A sum of squares for eight Majorana fermions with seven couplings

The γᵢ are Hermitian, with γᵢγⱼ + γⱼγᵢ = 2δᵢⱼ, and act on 16 states, of both fermion parities. A string is a Hermitian product such as iγ₁γ₂, and squares to 1. Enclose the lowest eigenvalue E₀ of
  (a) H = iγ₁γ₇ − iγ₂γ₆ + 4γ₁γ₂γ₆γ₇ + 3γ₁γ₅γ₆γ₇ − γ₂γ₃γ₄γ₅ − γ₂γ₅γ₆γ₈ + 4γ₃γ₄γ₅γ₈
  (b) H = −2iγ₁γ₇ + 2iγ₂γ₆ − 2γ₁γ₂γ₆γ₇ − γ₁γ₅γ₆γ₇ − γ₂γ₃γ₄γ₅ + 2γ₂γ₅γ₆γ₈ − 2γ₃γ₄γ₅γ₈
  (c) H = −3iγ₁γ₇ − iγ₂γ₆ − 2γ₁γ₂γ₆γ₇ + γ₁γ₅γ₆γ₇ − γ₂γ₃γ₄γ₅ − 3γ₂γ₅γ₆γ₈ + γ₃γ₄γ₅γ₈

Bounds are rounded outwards (lower ones down, upper ones up). Unless stated otherwise, percentages come from the rounded numbers as printed.

(a) Giving each term its own lowest eigenvalue, E₀ ≥ −15. The aim is to write the energy as a constant plus squares A†A, whose means cannot be negative. Take
  A₁ = 8γ₂γ₅γ₆γ₈ + 4γ₂γ₃γ₄γ₆ + γ₃γ₄γ₆γ₈ + 3γ₁γ₂γ₇γ₈ − 3γ₁γ₅γ₇γ₈
    A₁² = 99 + 64γ₃γ₄γ₅γ₈ − 16γ₂γ₃γ₄γ₅ + 48γ₁γ₅γ₆γ₇ + 48γ₁γ₂γ₆γ₇ + 24γ₁γ₂γ₃γ₄γ₅γ₆γ₇γ₈
  A₂ = 1 + iγ₁γ₇ − iγ₂γ₆ + γ₁γ₂γ₆γ₇
    A₂² = 4 + 4iγ₁γ₇ − 4iγ₂γ₆ + 4γ₁γ₂γ₆γ₇
Let W = A₁² + 4A₂², and compare it with the energy term by term:
operator | coefficient in W | in 16H
iγ₁γ₇ | 4·4 = 16 | 16
iγ₂γ₆ | 4·(−4) = −16 | −16
γ₁γ₂γ₆γ₇ | 48 + 4·4 = 64 | 64
γ₁γ₅γ₆γ₇ | 48 | 48
γ₂γ₃γ₄γ₅ | −16 | −16
γ₂γ₅γ₆γ₈ | 0 | −16
γ₃γ₄γ₅γ₈ | 64 | 64
γ₁γ₂γ₃γ₄γ₅γ₆γ₇γ₈ | 24 | 0
1 | 99 + 4·4 = 115 | 0
So 16H = W − 115 − 16γ₂γ₅γ₆γ₈ − 24γ₁γ₂γ₃γ₄γ₅γ₆γ₇γ₈. As ⟨W⟩ ≥ 0 and no string's mean exceeds 1 in size, E₀ ≥ (−115 − 16 − 24)/16 = −155/16 = −9.6875.

For an upper bound, start from the state with iγ₃γ₄ = iγ₂γ₆ = iγ₁γ₇ = iγ₅γ₈ = −1. With c = cos θ and s = sin θ, U = exp(iθG/2) has U†PU = cP + i·sPG if P anticommutes with G. Apply U for
  G = iγ₂γ₅, c₁ = 12/13, s₁ = 5/13
Only products of the fixed strings have nonzero means in the starting state, so ⟨iγ₁γ₇⟩ = −1, ⟨iγ₂γ₆⟩ = ⟨γ₁γ₂γ₆γ₇⟩ = ⟨γ₃γ₄γ₅γ₈⟩ = −c₁ = −12/13, ⟨γ₁γ₅γ₆γ₇⟩ = −s₁ = −5/13, ⟨γ₂γ₃γ₄γ₅⟩ = 0, ⟨γ₂γ₅γ₆γ₈⟩ = 1. This gives ⟨H⟩ = −1 + 12/13 + 4·(−12/13) + 3·(−5/13) − 1 + 4·(−12/13) = −125/13 ≤ −9.6153.

Hence −9.6875 ≤ E₀ ≤ −9.6153, a gap of 0.75% of the trial energy's depth below the spectrum's mean (at 0). Numerically (uncertified) E₀ ≈ −9.6811, so the upper bound has 91% of the slack. Of the unrounded lower bound's slack in the ground state, in shares rounded to add up, the squares in turn hold 100%, 0%, and the leftover terms 0%.

(b) Term by term, E₀ ≥ −12. Take
  A₁ = 1 − 6γ₁γ₅γ₆γ₇ − 2γ₂γ₅ − 2iγ₁γ₂γ₅γ₇ − γ₁γ₂γ₃γ₄γ₆γ₇ + 2γ₁γ₃γ₄γ₆γ₇γ₈
    A₁†A₁ = 50 − 12γ₁γ₅γ₆γ₇ − 24γ₁γ₂γ₆γ₇ + 24iγ₂γ₆ − 12γ₂γ₃γ₄γ₅ − 24γ₃γ₄γ₅γ₈ + 8iγ₁γ₇ + 8γ₁γ₂γ₃γ₄γ₅γ₆γ₇γ₈ + 8iγ₂γ₃γ₄γ₅γ₆γ₈
Let W = A₁†A₁:
operator | in W | in 12H
iγ₁γ₇ | 8 | −24
iγ₂γ₆ | 24 | 24
γ₁γ₂γ₆γ₇ | −24 | −24
γ₁γ₅γ₆γ₇ | −12 | −12
γ₂γ₃γ₄γ₅ | −12 | −12
γ₂γ₅γ₆γ₈ | 0 | 24
γ₃γ₄γ₅γ₈ | −24 | −24
γ₁γ₂γ₃γ₄γ₅γ₆γ₇γ₈ | 8 | 0
iγ₂γ₃γ₄γ₅γ₆γ₈ | 8 | 0
1 | 50 | 0
So 12H = W − 50 − 32iγ₁γ₇ + 24γ₂γ₅γ₆γ₈ − 8γ₁γ₂γ₃γ₄γ₅γ₆γ₇γ₈ − 8iγ₂γ₃γ₄γ₅γ₆γ₈. Thus E₀ ≥ (−50 − 32 − 24 − 8 − 8)/12 = −61/6 ≥ −10.1667.

For an upper bound, start from the state with iγ₃γ₄ = iγ₂γ₆ = −1, iγ₁γ₇ = iγ₅γ₈ = 1. Apply U in turn for
  G = iγ₂γ₈, c₁ = 40/41, s₁ = 9/41
  G = iγ₂γ₅, c₂ = 40/41, s₂ = 9/41
Then ⟨iγ₁γ₇⟩ = 1, ⟨iγ₂γ₆⟩ = −c₁c₂ = −1600/1681, ⟨γ₁γ₂γ₆γ₇⟩ = ⟨γ₃γ₄γ₅γ₈⟩ = c₁c₂ = 1600/1681, ⟨γ₁γ₅γ₆γ₇⟩ = c₁s₂ = 360/1681, ⟨γ₂γ₃γ₄γ₅⟩ = s₁ = 9/41, ⟨γ₂γ₅γ₆γ₈⟩ = −1. This gives ⟨H⟩ = −2 + 2·(−1600/1681) − 2·(1600/1681) − 360/1681 − 9/41 + 2·(−1) − 2·(1600/1681) ≤ −10.1445.

Hence −10.1667 ≤ E₀ ≤ −10.1445, a gap of 0.22% of the trial energy's depth below the spectrum's mean (at 0). Numerically E₀ ≈ −10.1644, so the upper bound has 90% of the slack.

(c) Term by term, E₀ ≥ −12. Take
  A₁ = 4 + 5γ₁γ₅γ₆γ₇ − 5γ₂γ₃γ₄γ₅ − 4iγ₃γ₄γ₅γ₆ − 8γ₁γ₃γ₄γ₅γ₆γ₇ + 4γ₁γ₃γ₄γ₆γ₇γ₈
    A₁†A₁ = 162 + 40γ₁γ₅γ₆γ₇ − 40γ₂γ₃γ₄γ₅ + 40γ₃γ₄γ₅γ₈ − 40iγ₂γ₆ − 80γ₁γ₂γ₆γ₇ − 64iγ₁γ₇
Let W = A₁†A₁:
operator | in W | in 40H
iγ₁γ₇ | −64 | −120
iγ₂γ₆ | −40 | −40
γ₁γ₂γ₆γ₇ | −80 | −80
γ₁γ₅γ₆γ₇ | 40 | 40
γ₂γ₃γ₄γ₅ | −40 | −40
γ₂γ₅γ₆γ₈ | 0 | −120
γ₃γ₄γ₅γ₈ | 40 | 40
1 | 162 | 0
So 40H = W − 162 − 56iγ₁γ₇ − 120γ₂γ₅γ₆γ₈. Thus E₀ ≥ (−162 − 56 − 120)/40 = −8.45.

For an upper bound, start from the state with iγ₃γ₄ = iγ₂γ₆ = iγ₅γ₈ = −1, iγ₁γ₇ = 1. Apply U in turn for
  G = iγ₂γ₈, c₁ = 15/17, s₁ = −8/17
  G = iγ₂γ₅, c₂ = 15/17, s₂ = −8/17
Then ⟨iγ₁γ₇⟩ = ⟨γ₂γ₅γ₆γ₈⟩ = 1, ⟨iγ₂γ₆⟩ = ⟨γ₃γ₄γ₅γ₈⟩ = −c₁c₂ = −225/289, ⟨γ₁γ₂γ₆γ₇⟩ = c₁c₂ = 225/289, ⟨γ₁γ₅γ₆γ₇⟩ = c₁s₂ = −120/289, ⟨γ₂γ₃γ₄γ₅⟩ = −s₁ = 8/17. This gives ⟨H⟩ = −3 + 225/289 − 2·(225/289) − 120/289 − 8/17 − 3 − 225/289 = −2440/289 ≤ −8.4429.

Hence −8.45 ≤ E₀ ≤ −8.4429, a gap of 0.084% of the trial energy's depth below the spectrum's mean (at 0). Numerically E₀ ≈ −8.44949, so the upper bound has 93% of the slack.